Certifying the spin gap of a sawtooth ring of 5 triangles in the Hubbard model

The 10 sites have one orbital each, and the 15 bonds are 1–2–3–4–5, 1–5, 1–6, 1–7, 2–6, 2–8, 3–8, 3–9, 4–9, 4–10, 5–7 and 5–10. The Hamiltonian is H = −t Σ hᵢⱼ + Σ εᵢnᵢ + U Σ nᵢ↑nᵢ↓, where hᵢⱼ = Σσ (c†ᵢσ cⱼσ + h.c.) hops along a bond. Here t = 1 and U = 6, so energies are in units of t. The site energy εᵢ is 2 on sites 1, 2, 3, 4 and 5, and 0 elsewhere.

For six electrons in this finite lattice model, E(S) is the lowest energy with total spin S. Which spin lies lowest, and by how much?

Bounds are rounded outwards (lower ones down, upper ones up). Gaps and percentages come from the rounded numbers.

The one-electron levels are −2, −1.068 (twice), −0.103 (twice), 2, 2.450 (twice) and 3.721 (twice), so six free electrons close a shell below a gap of 0.965.

S | multiplets | free electrons | E(S) ≤ (numerical eigenvector)
0 | 4,950 | −8.27 | −5.248
1 | 6,930 | −7.31 | −4.758
2 | 2,310 | −6.34 | −4.591
3 | 210 | −2.34 | −2.342

The trial states suggest Δ = E(1) − E(0) ≈ 0.490, but a positive lower bound on Δ needs a lower bound on E(1) above −5.248. We minimize ⟨H⟩ over moments for which ⟨A†B⟩ is a positive semidefinite matrix, and verify the dual solution in interval arithmetic. The sector enters as ⟨A†Z⟩ = 0 for Z = Σnᵢ − 6 and the total Sᶻ − S and S⁺, which annihilate a multiplet's top state. Moments are averaged over the 10 permutations of the sites that preserve H. Rung 0 draws A and B from 1, cᵢσ, nᵢ, nᵢ↑nᵢ↓, cᵢ↑cᵢ↓ and the spins Sᵢ, and each later rung adds a family, all together with adjoints, spin-rotated images and i ↔ j.

rung | added | moments | seconds | E(0) ≥ | E(1) ≥ | Δ ≥ | Δ ≤
0 | – | 49 and 85 | 0.1 | −8.274 | −7.308 | −2.060 | 3.516
1 | nᵢ↓cᵢ↑ on the 10 sites | 66 and 119 | 0.1 | −6.441 | −6.176 | −0.928 | 1.683
2 | Sᶻᵢcⱼ↑ + S⁻ᵢcⱼ↓ on the 15 bonds | 158 and 312 | 0.5 | −5.728 | −5.432 | −0.184 | 0.970
3 | Sᶻᵢcₖ↑ + S⁻ᵢcₖ↓ on the 20 pairs i, k two bonds apart | 381 and 810 | 3.3 | −5.580 | −5.320 | −0.072 | 0.822
4 | nᵢcⱼ↑ on the 15 bonds | 594 and 1259 | 9.6 | −5.502 | −5.231 | 0.017 | 0.744
5 | Sᵢ×Sⱼ on the 15 bonds | 608 and 1291 | 11 | −5.502 | −5.231 | 0.017 | 0.744
6 | Sᶻᵢ(nⱼ↓ − ½)cⱼ↑ + S⁻ᵢ(nⱼ↑ − ½)cⱼ↓ on the 15 bonds | 896 and 1879 | 20 | −5.448 | −5.159 | 0.089 | 0.690
7 | c†c and cc on all 45 pairs (the D, Q and G conditions) | 1140 and 2628 | 42 | −5.397 | −5.009 | 0.239 | 0.639

Rung 4 is the first to prove Δ > 0, and the last bracket is 82% as wide as the expected gap. For the other spins, rung 2 without the condition on S⁺ gives E(S) ≥ −4.800 for all S ≥ 2. So the ground state is a singlet, and these bounds put every other spin at least 0.239 higher. The differences of each rung's two lower bounds, 0.265, 0.296, 0.260, 0.271, 0.271, 0.289 and 0.388 from rung 1 on, are only estimates. At rung 6, a rotation-invariant mixture with only ⟨S²⟩ ≥ 2 has 896 moments and gives E(1) ≥ −5.437, a loss of 0.278. Keeping Sᶻ = 1 but dropping the condition on S⁺ gives −5.164, a loss of 0.005.

Some uncertified moments at rung 7, beside the symmetry-averaged trial states', are:

moment | S = 0, optimum | S = 0, trial | S = 1, optimum | S = 1, trial
⟨Sᶻ₁⟩ | 0.000 | 0.000 | 0.025 | 0.020
⟨Sᶻ₆⟩ | 0.000 | 0.000 | 0.175 | 0.180
⟨h₁₂⟩ | 0.554 | 0.551 | 0.534 | 0.531
⟨h₁₆⟩ | 0.841 | 0.853 | 0.739 | 0.731
electrons per orbital at −2.000 | 1.823 | 1.817 | 1.791 | 1.797
electrons per orbital at −1.068 | 1.663 | 1.712 | 1.323 | 1.278
electrons per orbital at −0.103 | 0.308 | 0.246 | 0.661 | 0.703
electrons per orbital at 2.000 | 0.094 | 0.097 | 0.111 | 0.114

For other values of U the first rungs give these lower bounds on Δ.

U | E(0) ≤ | E(1) ≤ | difference | rung 1 | rung 2 | rung 3 | rung 4 | rung 5 | rung 6
−8 | −25.502 | −19.749 | 5.753 | 4.562 | 5.018 | 5.124 | 5.388 | 5.388 | 5.430
−2 | −10.830 | −9.535 | 1.295 | 0.635 | 0.785 | 0.831 | 0.920 | 0.920 | 0.951
1 | −7.425 | −6.552 | 0.873 | 0.489 | 0.628 | 0.688 | 0.704 | 0.704 | 0.712
2 | −6.765 | −5.986 | 0.779 | 0.092 | 0.377 | 0.468 | 0.498 | 0.498 | 0.516
4 | −5.839 | −5.227 | 0.612 | −0.512 | 0.033 | 0.143 | 0.204 | 0.204 | 0.250
8 | −4.851 | −4.447 | 0.404 | −1.219 | −0.329 | −0.218 | −0.106 | −0.106 | −0.014
16 | −4.084 | −3.849 | 0.235 | −1.798 | −0.609 | −0.497 | −0.328 | −0.328 | −0.185